Diffusion coefficient of an exclusion process with neighbour-dependent hopping

Each site of an infinite chain is empty (0) or holds a particle (1). Strings of adjacent sites change at these rates:
0100 ⇌ 0010: 2 both ways
0101 ⇌ 0011: 10 both ways
1100 ⇌ 1010: 10 both ways
1101 ⇌ 1011: 1 both ways
In equilibrium the sites are independent, and 0, 1 have probabilities 1/2, 1/2. Particles are conserved, so there is no gap: if nothing else is conserved, hydrodynamics predicts that a wave of small wave number k relaxes at the rate Dk². Bound the Green–Kubo coefficient D.

Bounds are rounded outwards (lower ones down, upper ones up). Percentages come from the printed bounds, and the one after “at least” is rounded down.

The density is 1/2, and the particle number's variance per site is χ = 1/4. By the Varadhan–Spohn formula, Dχ is the infimum of ΣPc(d + δG)². The sum is over the forward moves, of probability P, rate c and particle displacement d, and δG is the change in any weighted count G of local patterns. G = 0 gives Dχ ≤ (1/16)(2) + (1/16)(10) + (1/16)(10) + (1/16) = 23/16, so D ≤ 23/4.

Upper bounds. Let N count a pattern, with * for any site. Scaling one count optimally removes b²/A, where b = ΣPc·d·δG and A = ΣPc·δG². For G = N(1*11) − N(11*1), the flux Pc splits by (d, δG) as (1, −1): 45/64, (1, 0): 147/256, (1, 1): 19/128, (1, 2): 3/256. The distinct gains from a pattern of up to 4 sites that contains no 0, alone or less its mirror image:
G | b | A | D ≤
N(1*11) | −17/64 | 17/32 | 5.219
N(1*11) − N(11*1) | −17/32 | 115/128 | 4.494

Lower bounds. Take other reversible rates a, of either sign, on the same moves, such that forward minus backward rates in a window equal h(window less its last site) − h(window less its first). Then ΣPa·δG = 0 for every G, and Cauchy–Schwarz gives Dχ ≥ (ΣPad)²/Σ(Pa²/c).
With each rule padded to 4 sites, take a = 4 for 0100→0010, 3 for 0101→0011, 3 for 1100→1010, 2 for 1101→1011. Then h = 4[*1*] − [*11] + [1*1] − [11*], where brackets test a pattern. So Dχ ≥ (3/4)²/(69/80), and D ≥ 60/23.
With each rule padded to 6 sites, take a = 3 for 001000→000100, 8 for 001001→000101, 8 for 101000→100100, 13 for 101001→100101, 9 for 001010→000110, 6 for 001011→000111, 14 for 101010→100110, 11 for 101011→100111, 9 for 011000→010100, 14 for 011001→010101, 6 for 111000→110100, 11 for 111001→110101, 7 for 011010→010110, 4 for 011011→010111, 4 for 111010→110110, 1 for 111011→110111. Then h = 3[**1**] + 5[**1*1] + 6[**11*] − 8[**111] − 5[*1**1] − [*1*1*] + 8[*1*11] + 6[*11**] − 8[*111*] − 5[1**1*] + 5[1*1**] + 8[11*1*] − 8[111**]. So Dχ ≥ (2)²/(1609/320), and D ≥ 3.182.

Optimizing over all patterns, or all such rates, within a window:
sites | independent choices of a | D ≥ | D ≤ | seconds
2 | – | – | 5.750 | <0.01
3 | – | – | 5.750 | <0.01
4 | 2 | 2.608 | 4.494 | <0.01
5 | – | – | 4.489 | 0.01
6 | 4 | 3.183 | 4.395 | 0.05
7 | – | – | 4.382 | 0.1
8 | 10 | 4.113 | 4.365 | 0.9
10 | 32 | 4.262 | – | 2

So 4.262 ≤ D ≤ 4.365, a width of 2.4% of the upper bound. The uncorrelated estimate G = 0 is too high by at least 31%. With the same rates at other densities (a on 8 sites, G on 7):
density | bound from G = 0 | D ≥ | D ≤
1/10 | 3.430 | 3.228 | 3.242
1/4 | 4.938 | 4.035 | 4.148
3/4 | 4.438 | 3.560 | 3.664
9/10 | 2.630 | 2.436 | 2.448